Ground-state bootstrap of an anharmonic well in a magnetic field

A spinless particle of unit mass and charge moves in ℝ², with ħ = 1, in a uniform field B = 3 across the plane. H = ½(p − A)² + V, with A = ½B(−y, x) and
  V = 2x² + 0.1x⁴ + y⁴ + 0.5x²y + 2y.
Bound the ground energy E₀ on both sides.

Bounds, including those on V and trial energies, are rounded outwards (lower ones down, upper ones up). Widths, growth factors and percentages come from the printed numbers, and keep two significant digits.

Expanded,
  H = 0.5p_x² + 0.5p_y² − 1.5xp_y + 1.5yp_x + 0.1x⁴ + y⁴ + 0.5x²y + 3.125x² + 1.125y² + 2y.
Means are averaged over the symmetry x → −x with complex conjugation. The equations of motion are
  i[H, x] = p_x + 1.5y
  i[H, y] = p_y − 1.5x
  i[H, p_x] = 1.5p_y − 0.4x³ − xy − 6.25x
  i[H, p_y] = −1.5p_x − 4y³ − 0.5x² − 2.25y − 2
and stationarity gives
  O = x: ⟨p_x⟩ + 1.5⟨y⟩ = 0
  O = p_y: −1.5⟨p_x⟩ − 4⟨y³⟩ − 0.5⟨x²⟩ − 2.25⟨y⟩ − 2 = 0
  O = xy: ⟨xp_y⟩ + ⟨yp_x⟩ − 1.5⟨x²⟩ + 1.5⟨y²⟩ = 0
  O = xp_x: ⟨p_x²⟩ + 1.5⟨xp_y⟩ + 1.5⟨yp_x⟩ − 0.4⟨x⁴⟩ − ⟨x²y⟩ − 6.25⟨x²⟩ = 0
  O = yp_y: ⟨p_y²⟩ − 1.5⟨xp_y⟩ − 1.5⟨yp_x⟩ − 4⟨y⁴⟩ − 0.5⟨x²y⟩ − 2.25⟨y²⟩ − 2⟨y⟩ = 0
No operator lowers the ground energy, so ⟨O†[H, O]⟩ ≥ 0:
  O = x − iy: −⟨xp_y⟩ + ⟨yp_x⟩ + 1.5⟨x²⟩ + 1.5⟨y²⟩ + 1 ≥ 0
  O = p_x + ip_y: −1.5⟨p_x²⟩ − 1.5⟨p_y²⟩ + 0.4⟨x³p_y⟩ − 4⟨y³p_x⟩ − 0.5⟨x²p_x⟩ + ⟨xyp_y⟩ + 6.25⟨xp_y⟩ − 2.25⟨yp_x⟩ − 2⟨p_x⟩ + 0.6⟨x²⟩ + 6⟨y²⟩ + 0.5⟨y⟩ + 4.25 ≥ 0
  O = p_x − ip_y: 1.5⟨p_x²⟩ + 1.5⟨p_y²⟩ − 0.4⟨x³p_y⟩ + 4⟨y³p_x⟩ + 0.5⟨x²p_x⟩ − ⟨xyp_y⟩ − 6.25⟨xp_y⟩ + 2.25⟨yp_x⟩ + 2⟨p_x⟩ + 0.6⟨x²⟩ + 6⟨y²⟩ + 0.5⟨y⟩ + 4.25 ≥ 0
  O = p_x − ix: −⟨p_x²⟩ + 1.5⟨xp_y⟩ − 1.5⟨yp_x⟩ − 0.4⟨x⁴⟩ − ⟨x²y⟩ − 5.65⟨x²⟩ + 0.5⟨y⟩ + 3.625 ≥ 0
  O = p_y − iy: −⟨p_y²⟩ + 1.5⟨xp_y⟩ − 1.5⟨yp_x⟩ − 4⟨y⁴⟩ − 0.5⟨x²y⟩ + 3.75⟨y²⟩ − 2⟨y⟩ + 1.625 ≥ 0
Products of x and p are Weyl-ordered.

The lowest Landau level and V ≥ −1.191, which a sum of squares proves, give E₀ ≥ 0.309. With mixed moments, H equals 1.43 + v†Gv, where the positive pivots of G's Gaussian elimination show that it is a sum of squares:
  v = (ip_y, p_x, y², x², y, ix, 1), G = [0.5, 0.296, −0.4287, 0.09096, 0.8301, −0.75, 0.4353; 0.296, 0.5, 0, 0, 0.75, −1.197, 0; −0.4287, 0, 1, 0, 0, 0.0546, −0.5305; 0.09096, 0, 0, 0.1, 0.25, −0.0116, 0.1257; 0.8301, 0.75, 0, 0.25, 2.186, −1.845, 0.5713; −0.75, −1.197, 0.0546, −0.0116, −1.845, 2.8736, −0.0554; 0.4353, 0, −0.5305, 0.1257, 0.5713, −0.0554, 0.5971], pivots ≈ 0.50, 0.32, 0.43, 0.041, 0.0036, 0.0027, 0.0061
So E₀ ≥ 1.43.

By themselves, squares O†O with O above weight 2 add nothing, since their leading terms can't cancel. They count in the rows that impose both ⟨O†O⟩ ≥ 0 and ⟨O†[H, O]⟩ ≥ 0. The weights are 1 for x and y and 2 for each momentum. The table has the least and greatest ⟨H⟩ that the constraints allow, for all O up to a weight, from exactly checked semidefinite duals. The width between them is relative to E₀ − min V ≈ 2.68.

constraints | free moments | lower | upper | width | seconds
squares only | 16 | 1.437 | none | — | 0.02
both, weight 2 | 13 | 1.437 | 1.77 | 0.12 | 0.05
both, weight 3 | 27 | 1.4843 | 1.4874 | 0.0012 | 0.1
both, weight 4 | 43 | 1.48562449 | 1.4856283 | 1.4×10⁻⁶ | 0.6

A trial state with 46 oscillator states a mode gives E₀ ≤ 1.48562539. With constraints left out at weight 3, each bound's distance from the opposite end of the best interval, [1.48562449, 1.48562539], grows by the factor in brackets:

restriction | lower | upper
momenta appear in no product | 1.4800 (×4.2) | 1.76 (×150)
no O above weight 2 mixes variables | 1.4836 (×1.5) | 1.4941 (×4.8)
⟨O†[H, O]⟩ ≥ 0 only to weight 2, stationarity kept | 1.437 (×37) | 1.77 (×160)
⟨O†O⟩ only to weight 2 | 1.456 (×22) | 1.66 (×98)

With ⟨H⟩ at most the trial state's energy, the constraints bound other means, beside uncertified values.

mean of | certified at weight 3 | an optimum with squares only
L = xp_y − yp_x | [0.5679, 0.5725] | 0.53
x² + y² | [0.7596, 0.7620] | 0.75
y | [−0.6105, −0.6083] | −0.59
x² − y² | [−0.3315, −0.3291] | −0.31
(x² + y²)² | [0.9576, 0.9628] | 0.81

The trial states (x + iy)ᵐ exp(−(x² + y²)/4v) have energies
  m = 0: 0.25/v + 4.25v + 3.3v² ≤ 2.229 at v = 0.21
  m = 1: 0.5/v − 1.5 + 8.5v + 9.9v² ≤ 3.096 at v = 0.2
At B = 0, weight 3 and a trial state put the ground energy in [1.0107, 1.0148], so the diamagnetic shift is in [0.47082, 0.47493]. Keeping the zero-field state adds B²⟨x² + y²⟩/8 ≈ 0.906, which is 91% above the shift's upper bound. In other fields, at weight 3:

B | E₀ | ⟨xp_y − yp_x⟩
1.5 | [1.1392, 1.1457] | [0.2617, 0.2671]
4.5 | [1.9732, 1.9748] | [0.9290, 0.9325]
6 | [2.54871, 2.54952] | [1.3314, 1.3337]